Exactly solvable pieces for the mixed-spin (3/2, 1/2) Heisenberg model on a bond-depleted checkerboard lattice, J = (−1, 3/4, 3/4, 1)

Spins 3/2 (A sites) and 1/2 (B sites) sit on an infinite checkerboard lattice with 1/3 of its bonds removed. Its 2D cell has eight sites (A1 to A4, B1 to B4), and B4(0,1) is B4 shifted by (0,1) cells. Each cell's 16 bonds form four symmetry classes:
class 1, J₁ = −1: A1–A2, A1–A3, A2–A4, A3–A4 (making squares)
class 2, J₂ = 3/4: A1–B1, A2–B3, A3–B4, A4–B2 (making dimers)
class 3, J₃ = 3/4: A1–B4, A2–B1, A3–B2, A4–B3 (making dimers)
class 4, J₄ = 1: A1–B4(0,1), A2–B1(1,0), A3–B2(−1,0), A4–B3(0,−1) (making dimers)
H = Σ J Sᵢ·Sⱼ counts each bond once, with ħ = 1. Bound the ground-state energy per site, e.

Decimal bounds are rounded outwards (lower ones down, upper ones up). Gaps and percentages come from the printed numbers.

Let cₖ be the mean of ⟨S·S⟩ over class k. The classes have 1/2, 1/2, 1/2 and 1/2 bonds per site, so e = −(1/2)c₁ + (3/8)c₂ + (3/8)c₃ + (1/2)c₄. An operator inequality on a small piece, averaged over its symmetry copies, constrains c₁, c₂, c₃ and c₄ in any state. Minimizing e under such constraints gives a lower bound. A piece's sites are numbered as listed, and a sum of spins shares its letter with its quantum number.

Single bonds allow −15/4 ≤ c₁ ≤ 9/4 for spins 3/2 and 3/2 and −5/4 ≤ c₂, c₃, c₄ ≤ 3/4 for spins 1/2 and 3/2, so e ≥ −43/16, with the optimum c = (9/4, −5/4, −5/4, −5/4).

Stars.
(a) On the two-arm star {B1, A1, A2(−1,0)}, K = S₂+S₃ and T = S₁+K give S₁·K = (1/2)T(T+1) − (1/2)K(K+1) − 3/8, with minimum −2 at (K, T) = (3, 5/2) (next −3/2 at (2, 3/2), then −1 at (1, 1/2)). Its bonds 1–2 (class 2) and 1–3 (class 4) give c₂ + c₄ ≥ −2, which the last optimum's −5/2 violates.
(b) The two-arm star {B1, A2, A2(−1,0)} has the levels of (a). Its bonds 1–2 (class 3) and 1–3 (class 4) give c₃ + c₄ ≥ −2, which the last optimum's −5/2 violates.
(c) On the three-arm star {B1, A1, A2, A2(−1,0)}, K = S₂+S₃+S₄ and T = S₁+K give S₁·K = (1/2)T(T+1) − (1/2)K(K+1) − 3/8, with minimum −11/4 at (K, T) = (9/2, 4) (next −9/4 at (7/2, 3), then −7/4 at (5/2, 2)). Its bonds 1–2 (class 2), 1–3 (class 3) and 1–4 (class 4) give c₂ + c₃ + c₄ ≥ −11/4, which the last optimum's −15/4 violates.
By c₁ ≤ 9/4, (a), (b) and (c), e = (1/2)(−c₁) + (1/8)(c₂ + c₄) + (1/8)(c₃ + c₄) + (1/4)(c₂ + c₃ + c₄) ≥ −9/8 − 1/4 − 1/4 − 11/16 = −37/16, now at c = (9/4, −3/4, −3/4, −5/4).

Simplices gain nothing, as c = (9/4, −3/4, −3/4, −5/4) still satisfies the one inequality kept for these pieces: c₁ + c₂ + c₃ ≥ −15/4, from equal weights on the triangle {B4, A1, A3}.

Complete multipartite pieces gain nothing, as c = (9/4, −3/4, −3/4, −5/4) still satisfies the one inequality kept for these pieces: 4c₁ ≥ −12, from equal weights on the square {A1, A4, A2, A3} (opposite corners first).

Pieces with weighted inner bonds gain nothing, as c = (9/4, −3/4, −3/4, −5/4) still satisfies all 45 inequalities kept for these pieces, which aren't listed here.

Trial states give upper bounds.
Put B1, B2, B3 and B4 down and A1, A2, A3 and A4 up in every cell. Then 0 of 4, 4 of 4, 4 of 4 and 4 of 4 bonds are antiparallel, so c = (9/4, −3/4, −3/4, −3/4) and e ≤ −33/16 = −2.0625.
On each antiparallel bond, with i up and j down, now apply exp(−2iθ SˣᵢSʸⱼ), and write s = sin θ, u = cos θ. These gates commute, and a partner of spin S shortens a site's mean spin by u^(2S). Summing 2S over a site's partners gives m = 3 (A1, A2, A3, A4) and 9 (B1, B2, B3, B4). With g = uᵐ⁻¹, a gated bond's ⟨S·S⟩ is multiplied by gᵢgⱼ + s(gᵢ + gⱼ), and any other's by u^(2S) for each partner that its ends don't share:
  c₁ = (9/4)u⁴
  c₂ = −(3/4)u¹⁰ − (3/4)su² − (3/4)su⁸
  c₃ = −(3/4)u¹⁰ − (3/4)su² − (3/4)su⁸
  c₄ = −(3/4)u¹⁰ − (3/4)su² − (3/4)su⁸
At s = 0.13, c ≈ (2.17459, −0.87566, −0.87566, −0.87566) and e ≤ −2.1818.

Each row keeps the pieces above it, except in the last column. Gaps run from the exact fractions above to the −2.1818 of the gated state, relative to its magnitude.
pieces added | inequalities kept for these pieces (the strongest for each left side) | e ≥ | gap | e ≥ from these and single bonds
single bonds | 8 | −2.6875 | 23% | −2.6875
stars | 19 | −2.3125 | 6.0% | −2.3125
simplices | 1 | −2.3125 | 6.0% | −2.6875
complete multipartite pieces | 1 | −2.3125 | 6.0% | −2.6875
pieces with weighted inner bonds | 45 | −2.3125 | 6.0% | −2.3125
The last column also rests on:
  c₁ + 6c₂ + 6c₃ + 6c₄ ≥ −57/4, from weights 6 (1–2, 1–3, 1–4) and 1 (3–4) on the tailed triangle {B1, A2(−1,0), A1, A2}
  for pieces with weighted inner bonds, e = (9/16)(−c₁) + (1/8)c₄ + (1/16)(c₁ + 6c₂ + 6c₃ + 6c₄) ≥ −81/64 − 5/32 − 57/64 = −37/16
Of the inequalities kept in all rows together, 60 aren't printed above, as no bound in the table needs them.

So −2.3125 ≤ e ≤ −2.1818. The gated state leaves slack 0.0754 in c₁ ≤ 9/4, 0.2487 in (a), 0.2487 in (b) and 0.1230 in (c). Multiplied by 1/2, 1/8, 1/8 and 1/4, that is 29%, 24%, 24% and 24% of the gap of 0.1307 (101% in all, owing to rounding). With e ≤ −2.1818, single bonds and the lettered inequalities force c₁ ≥ 1.988; c₂ ≤ −0.401; c₃ ≤ −0.401; c₄ ≤ −0.238.

Varying J₄ alone also uses:
  c₂ + c₃ ≥ −2, from equal weights on the two-arm star {B1, A1, A2}
The bound is then a broken line:
J₄ | optimal c | e ≥
0 to 3/4 | (9/4, −3/4, −5/4, −3/4) | −15/8 − (3/8)J₄
3/4 to 2 | (9/4, −3/4, −3/4, −5/4) | −27/16 − (5/8)J₄